A characteristic polynomial for the Ising model in a tilted field on a triangle

The bonds ⟨ij⟩ are 1–2, 1–3, 2–3. With Pauli matrices, H = Σ J ZᵢZⱼ − Σ h Xᵢ − Σ b Zᵢ. Enclose the lowest eigenvalue E₀ for
  (a) J = −1; h = 3; b = 3
  (b) J = −1; h = 3; b = 1

Bounds are rounded outwards (lower ones down, upper ones up). Percentages come from the rounded numbers as printed.

(a) No off-diagonal element is positive, so by Perron–Frobenius some ground state is nonnegative and has every symmetry. Up to the site permutations (1 2 3) and (1 2), the amplitudes (with their weights) are ψ₁ on ↑↑↑ (1), ψ₂ on ↓↑↑ (3), ψ₃ on ↓↓↑ (3), ψ₄ on ↓↓↓ (1). The weight w counts the configurations that share an amplitude. H is symmetric for the squared norm Σ wψ², and ⟨H⟩ = Σ wψ(Hψ)/Σ wψ². On the amplitudes, H acts as
  (Hψ)₁ = −12ψ₁ − 9ψ₂
  (Hψ)₂ = −3ψ₁ − 2ψ₂ − 6ψ₃
  (Hψ)₃ = −6ψ₂ + 4ψ₃ − 3ψ₄
  (Hψ)₄ = −9ψ₃ + 6ψ₄
The sums of the principal minors, size by size, are −12 − 2 + 4 + 6 = −4; −3 − 48 − 72 − 44 − 12 − 3 = −182; 420 − 18 + 36 − 210 = 228; 2601. So q(x) = det(x − H) = x⁴ + 4x³ − 182x² − 228x + 2601.

Expand about a whole number just below the spectrum: q(−15 + u) = u⁴ − 56u³ + 988u² − 5568u + 2196. The roots u are real because H is Hermitian, and positive because the signs alternate. With cₖ the coefficient of uᵏ, Σ 1/u = −c₁/c₀ and Σ 1/u² = (c₁² − 2c₀c₂)/c₀², and each sum exceeds the term of the lowest root. Σ 1/u = 464/183 gives E₀ ≥ −14.6057 (Newton's step), and Σ 1/u² = (5568² − 2·2196·988)/2196² gives E₀ ≥ −15 + 2196/√26663328 ≥ −14.5748. The quotient of the sums is a weighted mean of the roots, so E₀ ≤ −15 + 5568·2196/26663328 ≤ −14.5414. The trial state ψ = (11, 3, 1, 0) has Hψ = (−159, −45, −14, −9) and ⟨H⟩ = (−1749 − 405 − 42)/(121 + 27 + 3) = −2196/151 ≤ −14.5430.

Hence −14.5748 ≤ E₀ ≤ −14.5430, a gap of 1.3% of the trial energy's depth below the best unsymmetrized configuration (at −12). Numerically (uncertified) E₀ ≈ −14.5742, so the upper bound has 98% of the slack.

(b) Now
  (Hψ)₁ = −6ψ₁ − 9ψ₂
  (Hψ)₂ = −3ψ₁ − 6ψ₃
  (Hψ)₃ = −6ψ₂ + 2ψ₃ − 3ψ₄
  (Hψ)₄ = −9ψ₃
The minors add to −6 + 2 = −4; −27 − 12 − 36 − 27 = −102; 162 + 162 = 324; 729. So q(x) = x⁴ + 4x³ − 102x² − 324x + 729.

Now q(−11 + u) = u⁴ − 40u³ + 492u² − 1952u + 1268. Σ 1/u = 488/317 gives E₀ ≥ −10.3505, and Σ 1/u² = (1952² − 2·1268·492)/1268² gives E₀ ≥ −11 + 1268/√2562592 ≥ −10.2080. Their quotient gives E₀ ≤ −11 + 1952·1268/2562592 ≤ −10.0341. The trial state ψ = (11, 5, 3, 3) has Hψ = (−111, −51, −33, −27) and ⟨H⟩ = (−1221 − 765 − 297 − 81)/(121 + 75 + 27 + 9) = −591/58 ≤ −10.1896.

Hence −10.2080 ≤ E₀ ≤ −10.1896, a gap of 0.44% of the trial energy's depth below the best unsymmetrized configuration (at −6). Numerically E₀ ≈ −10.1990, so the upper bound has 51% of the slack.